Local energies for the Bose–Hubbard model on two tetrahedra that share a corner

The bonds ⟨ij⟩ are 1–2, 1–3, 1–4, 2–3, 2–4, 3–4, 4–5, 4–6, 4–7, 5–6, 5–7, 6–7. N bosons have H = −Σ t(bᵢ†bⱼ + bⱼ†bᵢ) + Σ U nᵢ(nᵢ − 1)/2. Enclose the lowest eigenvalue E₀ for
  (a) N = 3; t = 1; U = 8
  (b) N = 3; t = 3 on 1–2, 1–3, 2–3, 5–6, 5–7, 6–7 and 2 elsewhere; U = 20 on site 4 and 12 elsewhere

Bounds are rounded outwards (lower ones down, upper ones up). Percentages come from the rounded numbers as printed.

(a) Use the symmetric wavefunction ψ of the N positions, labelled by the sites' occupations. A hop from a site with n bosons then carries a factor n. No off-diagonal element is positive, so by Perron–Frobenius some ground state is nonnegative and has every symmetry. Up to the site permutations (1 5 2 6 3 7) and (1 2), the amplitudes (with their weights) are ψ₁ on 3000000 (6), ψ₂ on 2100000 (36), ψ₃ on 2001000 (18), ψ₄ on 2000100 (54), ψ₅ on 1110000 (12), ψ₆ on 1101000 (36), ψ₇ on 1100100 (108), ψ₈ on 1002000 (18), ψ₉ on 1001100 (54), ψ₁₀ on 0003000 (1). The weight w counts the configurations that share an amplitude, times N!/Π nᵢ!. H is symmetric for the squared norm Σ wψ², and ⟨H⟩ = Σ wψ(Hψ)/Σ wψ². On the amplitudes, H acts as
  (Hψ)₁ = 24ψ₁ − 6ψ₂ − 3ψ₃
  (Hψ)₂ = −ψ₁ + 5ψ₂ − ψ₃ − 2ψ₅ − 2ψ₆
  (Hψ)₃ = −ψ₁ − 2ψ₂ + 8ψ₃ − 3ψ₄ − 4ψ₆ − 2ψ₈
  (Hψ)₄ = −ψ₃ + 6ψ₄ − 4ψ₇ − 2ψ₉
  (Hψ)₅ = −6ψ₂ − 3ψ₆
  (Hψ)₆ = −2ψ₂ − 2ψ₃ − ψ₅ − 2ψ₆ − 3ψ₇ − 2ψ₈
  (Hψ)₇ = −2ψ₄ − ψ₆ − 4ψ₇ − 2ψ₉
  (Hψ)₈ = −2ψ₃ − 4ψ₆ + 6ψ₈ − 6ψ₉ − ψ₁₀
  (Hψ)₉ = −2ψ₄ − 4ψ₇ − 2ψ₈ − 4ψ₉
  (Hψ)₁₀ = −18ψ₈ + 24ψ₁₀
The row sums are 15, −1, −4, −1, −9, −12, −9, −7, −12, 6, so E₀ ≥ −12 (Gershgorin).

For any positive ψ, the lowest level is a weighted average of the entry-by-entry ratios Hψ/ψ, as the overlap of ψ with that nonnegative ground state shows. So the least ratio is a lower bound (Barta), while ⟨H⟩ is an upper bound. ψ = (1, 2, 2, 2, 3, 4, 3, 3, 4, 2) gives Hψ = (6, −7, −17, −10, −24, −34, −28, −28, −38, −6), with ratios of about 6, −3.5, −8.5, −5, −8, −8.5, −9.33, −9.33, −9.5, −3. The least gives E₀ ≥ −19/2 = −9.5, and ⟨H⟩ = (36 − 504 − 612 − 1080 − 864 − 4896 − 9072 − 1512 − 8208 − 12)/(6 + 144 + 72 + 216 + 108 + 576 + 972 + 162 + 864 + 4) = −6681/781 ≤ −8.5544.

ψ = (2, 4, 7, 6, 8, 13, 12, 12, 17, 7) gives Hψ = (3, −31, −48, −53, −63, −116, −107, −103, −152, −48), with ratios of about 1.5, −7.75, −6.86, −8.83, −7.875, −8.92, −8.92, −8.58, −8.94, −6.86. The least gives E₀ ≥ −152/17 ≥ −8.9412, and ⟨H⟩ = (36 − 4464 − 6048 − 17172 − 6048 − 54288 − 138672 − 22248 − 139536 − 336)/(24 + 576 + 882 + 1944 + 768 + 6084 + 15552 + 2592 + 15606 + 49) ≤ −8.8203.

Hence −8.9412 ≤ E₀ ≤ −8.8203, a gap of 1.4% of the trial energy's depth below the best unsymmetrized configuration (at 0). Numerically (uncertified) E₀ ≈ −8.8373, so the lower bound has 86% of the slack.

(b) Now
  (Hψ)₁ = 36ψ₁ − 18ψ₂ − 6ψ₃
  (Hψ)₂ = −3ψ₁ + 3ψ₂ − 2ψ₃ − 6ψ₅ − 4ψ₆
  (Hψ)₃ = −2ψ₁ − 4ψ₂ + 12ψ₃ − 6ψ₄ − 12ψ₆ − 4ψ₈
  (Hψ)₄ = −2ψ₃ + 6ψ₄ − 12ψ₇ − 4ψ₉
  (Hψ)₅ = −18ψ₂ − 6ψ₆
  (Hψ)₆ = −4ψ₂ − 6ψ₃ − 2ψ₅ − 6ψ₆ − 6ψ₇ − 4ψ₈
  (Hψ)₇ = −6ψ₄ − 2ψ₆ − 12ψ₇ − 4ψ₉
  (Hψ)₈ = −4ψ₃ − 8ψ₆ + 14ψ₈ − 12ψ₉ − 2ψ₁₀
  (Hψ)₉ = −4ψ₄ − 8ψ₇ − 4ψ₈ − 12ψ₉
  (Hψ)₁₀ = −36ψ₈ + 60ψ₁₀
The row sums are 12, −12, −16, −12, −24, −28, −24, −12, −28, 24, so E₀ ≥ −28.

ψ = (1, 2, 3, 3, 3, 4, 4, 3, 5, 2) gives Hψ = (−18, −37, −52, −56, −60, −92, −94, −66, −116, 12), with ratios of about −18, −18.5, −17.33, −18.67, −20, −23, −23.5, −22, −23.2, 6. The least gives E₀ ≥ −47/2 = −23.5, and ⟨H⟩ = (−108 − 2664 − 2808 − 9072 − 2160 − 13248 − 40608 − 3564 − 31320 + 24)/(6 + 144 + 162 + 486 + 108 + 576 + 1728 + 162 + 1350 + 4) ≤ −22.3292.

ψ = (2, 4, 7, 7, 6, 10, 11, 8, 14, 4) gives Hψ = (−42, −84, −130, −160, −132, −228, −250, −172, −316, −48), with ratios of about −21, −21, −18.57, −22.86, −22, −22.8, −22.73, −21.5, −22.57, −12. The least gives E₀ ≥ −160/7 ≥ −22.8572, and ⟨H⟩ = (−504 − 12096 − 16380 − 60480 − 9504 − 82080 − 297000 − 24768 − 238896 − 192)/(24 + 576 + 882 + 2646 + 432 + 3600 + 13068 + 1152 + 10584 + 16) ≤ −22.4954.

Hence −22.8572 ≤ E₀ ≤ −22.4954, a gap of 1.6% of the trial energy's depth below the best unsymmetrized configuration (at 0). Numerically E₀ ≈ −22.5210, so the lower bound has 93% of the slack.